Relaxation rate of a birth–death process with self-repressed production

A count n = 0, 1, 2, … rises by one at rate b(n) = 0.5n + 10/(n + 1) (division + self-repressed production) and falls by one at rate d(n) = 2n (decay). Bound the generator's gap Δ, with no cut-off on n.

Bounds are rounded outwards (lower ones down, upper ones up), and the constant B in Hardy's inequality is rounded up. Percentages come from the printed bounds.

For any observable f, the differences f(n+1) − f(n) decay under a tridiagonal matrix whose row n is −d(n), a(n) = b(n) + d(n+1), −b(n+1). Constants drop out, so its lowest level is Δ. A positive trial vector with successive ratios v(n) gives Chen's Barta-type bound Δ ≥ inf κ(n), κ = a(n) − d(n)/v(n−1) − b(n+1)v(n).
With v = 1, κ = (3n² + 9n + 26)/[2(n + 1)(n + 2)], and runs 6.5, 19/6, 7/3, 2, 11/6, 73/42, …. Its infimum is the limit n → ∞, so Δ ≥ 3/2.
With v = 6/5, κ = (7n³ + 63n² + 80n + 324)/[30(n + 1)(n + 2)], and runs 5.4, 79/30, 2.2, 2.2, 7/3, 2.52, …. Its least value is at n = 2, so Δ ≥ 11/5.

From π(n+1)/π(n) = b(n)/d(n+1), the equilibrium π runs 0.0458, 0.2292, 0.3152, 0.2276, 0.1138, 0.0455, 0.0158, 0.0050, …, with median 2. Hardy's inequality gives Δ ≥ 1/(4B), where B is the largest product of a tail's probability and the resistance Σ1/(πb) between it and the median. From the unrounded π, the largest on each side are 0.275 × 0.793 for n ≤ 1 and 0.182 × 1.83 for n ≥ 4. So Δ ≥ 1/(4 × 0.334) ≥ 0.748.

To force κ ≥ x, take p(n) = b(n+1)v(n) from the pivots p(n) = a(n) − x − b(n)d(n)/p(n−1):
n | b | d | a | p at x = 2.44, rounded down | at 2.45, up
0 | 10 | 0 | 12 | 9.56 | 9.55
1 | 5.5 | 2 | 9.5 | 5.909 | 5.899
2 | 13/3 | 4 | 31/3 | 4.959 | 4.945
3 | 4 | 6 | 12 | 4.72 | 4.697
4 | 4 | 8 | 14 | 4.78 | 4.738
5 | 25/6 | 10 | 97/6 | 5.009 | 4.923
6 | 31/7 | 12 | 129/7 | 5.379 | 5.184
7 | 4.75 | 14 | 20.75 | 5.947 | 5.473
8 | 46/9 | 16 | 208/9 | 6.92 | 5.72
9 | 5.5 | 18 | 25.5 | – | 5.743
10 | 65/11 | 20 | 307/11 | – | 4.881
11 | 19/3 | 22 | 91/3 | – | −0.6627
As p(8) ≥ (5/4)b(9), continue with v = 5/4. Then κ(9 + j) − 2.44 ≥ (55j³ + 1437j² + 11472j + 28020)/[200(j + 10)(j + 11)] ≥ 0, so Δ ≥ 2.44. The pivot −0.6627 shows that a finite block has a level at or below 2.45, so Δ ≤ 2.45.

The same two tests, with x optimized:
pivots kept | tail v | Δ ≥ | Δ ≤ | width over the best upper bound | seconds
2 | 6/5 | 2.19 | 7.21 | 205% | 0.07
5 | 7/6 | 2.422 | 3.05 | 26% | 0.07
7 | 10/9 | 2.4452 | 2.59 | 5.9% | 0.08
9 | 11/10 | 2.44732 | 2.473 | 1.0% | 0.07
11 | 11/10 | 2.44807 | 2.4517 | 0.15% | 0.07
14 | 21/20 | 2.44827 | 2.44842 | 0.0061% | 0.07
16 | 21/20 | 2.44827 | 2.44830 | 0.0012% | 0.07

So 2.44827 ≤ Δ ≤ 2.44830, a width of 0.0012% of the upper bound. Hardy reaches 31% of that bound, and v = 6/5 reaches 90%. The test function n has ⟨b⟩/Var n ≈ 4.74/1.83, about 1.06 times that bound (uncertified).